A nuclear rotor with a frozen quasiparticle at spin 17/2: bounds from sums of squares

A rigid core with rotational constants a_k = 2, 1, 6 carries a fixed angular momentum j = (0, 0, 13/2). Its energy is Σ a_k (S_k − j_k)², less the constant 253.5. On the 18 states of S = 17/2, with [S_x, S_y] = iS_z,
H = 2 S_x² + S_y² + 6 S_z² − 78 S_z.
Bound the lowest eigenvalue E.

Bounds are rounded outwards (lower ones down, upper ones up). Gaps and percentages come from the printed numbers, unless stated otherwise.

A coherent state along the unit vector n has ⟨S_x²⟩ = 68 n_x² + 4.25, so ⟨H⟩ = 136 n_x² + 68 n_y² + 408 n_z² − 663 n_z + 38.25. At n = (0, 0.22, √0.9516), E ≤ −216.96. At the unrounded minimum the curvatures of ⟨H⟩/S are 3.950 and 16.00, so harmonic fluctuations would lower its −216.962 by (√16.00 − √3.950)²/4, to −217.975 (uncertified). With m the projection on the unrounded best n, the states m = 15/2 and 13/2 lie 9.97 and 28.2 above m = 17/2, and |⟨17/2|H|13/2⟩| ≈ 4.39. Mixing m ≥ 13/2 gives E ≤ −217.719, m ≥ 9/2 gives E ≤ −218.219 and m ≥ 1/2 gives E ≤ −218.397.

Berezin–Lieb. H is an integral over coherent-state projectors, which resolve the identity, of a function found by S_x → 9.5 n_x and S_x² → 9.5·10 n_x² − 4.75. So E is at least that function's minimum on the sphere. The function is 190 n_x² + 95 n_y² + 570 n_z² − 741 n_z − 42.75. Adding −95 (n² − 1) and completing squares, E ≥ −42.75 + 95 − 370.5²/475 ≥ −236.74.

Real squares. Adding −1 times the Casimir S_x² + S_y² + S_z² = 80.75 gives H − 80.75 = S_x² + 5 S_z² − 78 S_z. Completing each square, E ≥ 80.75 − 39²/5 ≥ −223.45. Equality would need the sharp values S_x = 0 and S_z = 7.8, against ΔS_x ΔS_y ≥ |⟨S_z⟩|/2 = 3.9.

Complex squares are positive too, and bring in the commutators:
A = 1.036 S_x + 0.19 iS_y, A†A = 1.073296 S_x² + 0.0361 S_y² − 0.19684 S_z,
B = 5.036 S_z − 38.905, B†B = 25.361296 S_z² − 391.85116 S_z + 1513.599025.
With −0.964 times the Casimir,
H − 77.843 = 1.036 S_x² + 0.036 S_y² + 5.036 S_z² − 78 S_z = A†A/1.036 + B†B/5.036 + r S_y² − 38.905²/5.036,
where r = 0.036 − 0.19²/1.036 ≈ 0.0012 > 0. So E ≥ 77.843 − 38.905²/5.036 ≥ −222.72.

Diagonalization gives E ≤ −218.39828, which is about 1.44 below the best coherent state's −216.962. Gaps are shares of that 1.44. The ground state's unrounded moments give ⟨A†A/1.036⟩ ≈ 0.85, ⟨B†B/5.036⟩ ≈ 3.5 and ⟨r S_y²⟩ ≈ 0.010. The harmonic estimate is too high by 29%. The best sums of squares of polynomials of degree d in the spin give these bounds, beside the (uncertified) moments of their dual solutions. Each row has its own certificate, which isn't printed, so d = 1 can beat the rounded squares above.
d | operators | E ≥ | gap | ⟨S_x²⟩ | ⟨S_y²⟩ | ⟨S_z²⟩ | ⟨S_z⟩ | time
1 | 4 | −222.68846 | 298% | 0.73 | 20.38 | 59.64 | 7.72 | 20 ms
2 | 9 | −218.39909 | 0.056% | 2.05 | 8.77 | 69.93 | 8.34 | 50 ms
3 | 16 | −218.39829 | 0.00069% | 2.06 | 8.76 | 69.93 | 8.34 | 0.2 s
exact | – | −218.39829 | – | 2.06 | 8.76 | 69.93 | 8.34 | –

For other spins, with the linear terms multiplied by S/8.5, the energy, that scale and each method's gap are below. The row S = 17/2 uses the figures above, and the others unrounded ones.
S | E ≤ | scale | Berezin–Lieb | real squares | d = 1 | d = 2
2 | −9.78 | 0.0799 | 9570% | 1321% | 914% | ≤0.01%
4 | −45.18 | 0.360 | 3076% | 607% | 463% | ≤0.01%
17/2 | −218.39 | 1.44 | 1274% | 351% | 298% | 0.056%
17 | −899.05 | 2.38 | 1382% | 494% | 453% | 1.6%
34 | −3649.44 | 1.60 | 4007% | 1732% | 1662% | 36%